Ground-state positivity for a compass model in a field on a pentagon

Each site has a spin ½ with Pauli matrices X, Y, Z, and a string is a product of these. Without a trial state, bound ⟨O⟩ from below in every ground state, for
  (a) H = 2X₁X₂ + 2Y₁Y₅ + 2Z₂Z₃ + 2X₃X₄ + Z₄Z₅ − X₁ − X₂ − X₃ − 2X₄ − 2X₅
    O = X₅
  (b) H = Z₁Z₂ + X₁X₅ + Y₂Y₃ + X₃X₄ + Z₄Z₅ − 2X₁ − 2X₂ − 2X₃ − 2X₄ − 2X₅
    O = −Z₁Z₂

Lower bounds are rounded down. Percentages come from the rounded numbers as printed.

(a) No operator A can lower a ground state's energy E₀, so ⟨A†[H, A]⟩ = ⟨A†(H − E₀)A⟩ ≥ 0. Write Re for the Hermitian part. Squares have nonnegative means in any state. A commutator with H has mean 0 in any eigenstate. Take
  A₁ = 10Z₅ − 12iY₅ − Z₄
    [H, A₁] = 40iY₁X₅ + 4iX₃Y₄ − 24Z₄X₅ − 48Z₅ − 4iY₄ + 40iY₅
    Re(A₁†[H, A₁]) = −960 − 400Y₁Y₅ − 4X₃X₄ − 240Z₄Z₅ + 4X₄ + 1000X₅ − 48X₃Y₄Y₅ + 48Y₄Y₅
  A₂ = 3 − 5X₅ − 4iY₁Z₅ + 2iZ₄Y₅
    A₂†A₂ = 54 − 30X₅ + 40Y₁Y₅ + 20Z₄Z₅
  i[H, Z₄Y₅]/2 = 2X₃Y₄Y₅ + X₅ − 2Y₄Y₅ + 2Z₄Z₅, whose mean is 0
Let W = Re(A₁†[H, A₁]) + 10A₂†A₂ + 24(i[H, Z₄Y₅]/2), and compare it with O term by term:
operator | coefficient in W | in 724·O
X₅ | 1000 + 10·(−30) + 24 = 724 | 724
Y₁Y₅ | −400 + 10·40 = 0 | 0
X₃X₄ | −4 | 0
Z₄Z₅ | −240 + 10·20 + 24·2 = 8 | 0
X₄ | 4 | 0
X₃Y₄Y₅ | −48 + 24·2 = 0 | 0
Y₄Y₅ | 48 + 24·(−2) = 0 | 0
1 | −960 + 10·54 = −420 | 0
So 724·O = W + 420 + 4X₃X₄ − 8Z₄Z₅ − 4X₄. As ⟨W⟩ ≥ 0 and no string's mean exceeds 1 in size, ⟨O⟩ ≥ (420 − 4 − 8 − 4)/724 = 101/181 ≥ 0.5580.

Numerically (uncertified) the mean is 0.866, of which the bound proves 64%.

(b) Take
  A₁ = 6X₁ − iY₁Z₂
    [H, A₁] = 12iY₁Z₂ − 2X₁ + 2Z₁Z₂X₅ + 2Y₁X₂Y₃ − 4Z₁Z₂ + 4Y₁Y₂
    Re(A₁†[H, A₁]) = −24 − 74Z₁Z₂ − 2X₁X₅ − 2Y₂Y₃ + 4X₁ + 4X₂
  A₂ = 2 + Z₁Z₂ + Y₂Y₃ − 2X₂
    A₂² = 10 + 4Z₁Z₂ + 4Y₂Y₃ − 8X₂
Let W = 2Re(A₁†[H, A₁]) + A₂²:
operator | in W | in 144·O
Z₁Z₂ | 2·(−74) + 4 = −144 | −144
X₁X₅ | 2·(−2) = −4 | 0
Y₂Y₃ | 2·(−2) + 4 = 0 | 0
X₁ | 2·4 = 8 | 0
X₂ | 2·4 − 8 = 0 | 0
1 | 2·(−24) + 10 = −38 | 0
So 144·O = W + 38 + 4X₁X₅ − 8X₁. Thus ⟨O⟩ ≥ (38 − 4 − 8)/144 = 13/72 ≥ 0.1805.

Numerically the mean is 0.295, of which the bound proves 61%.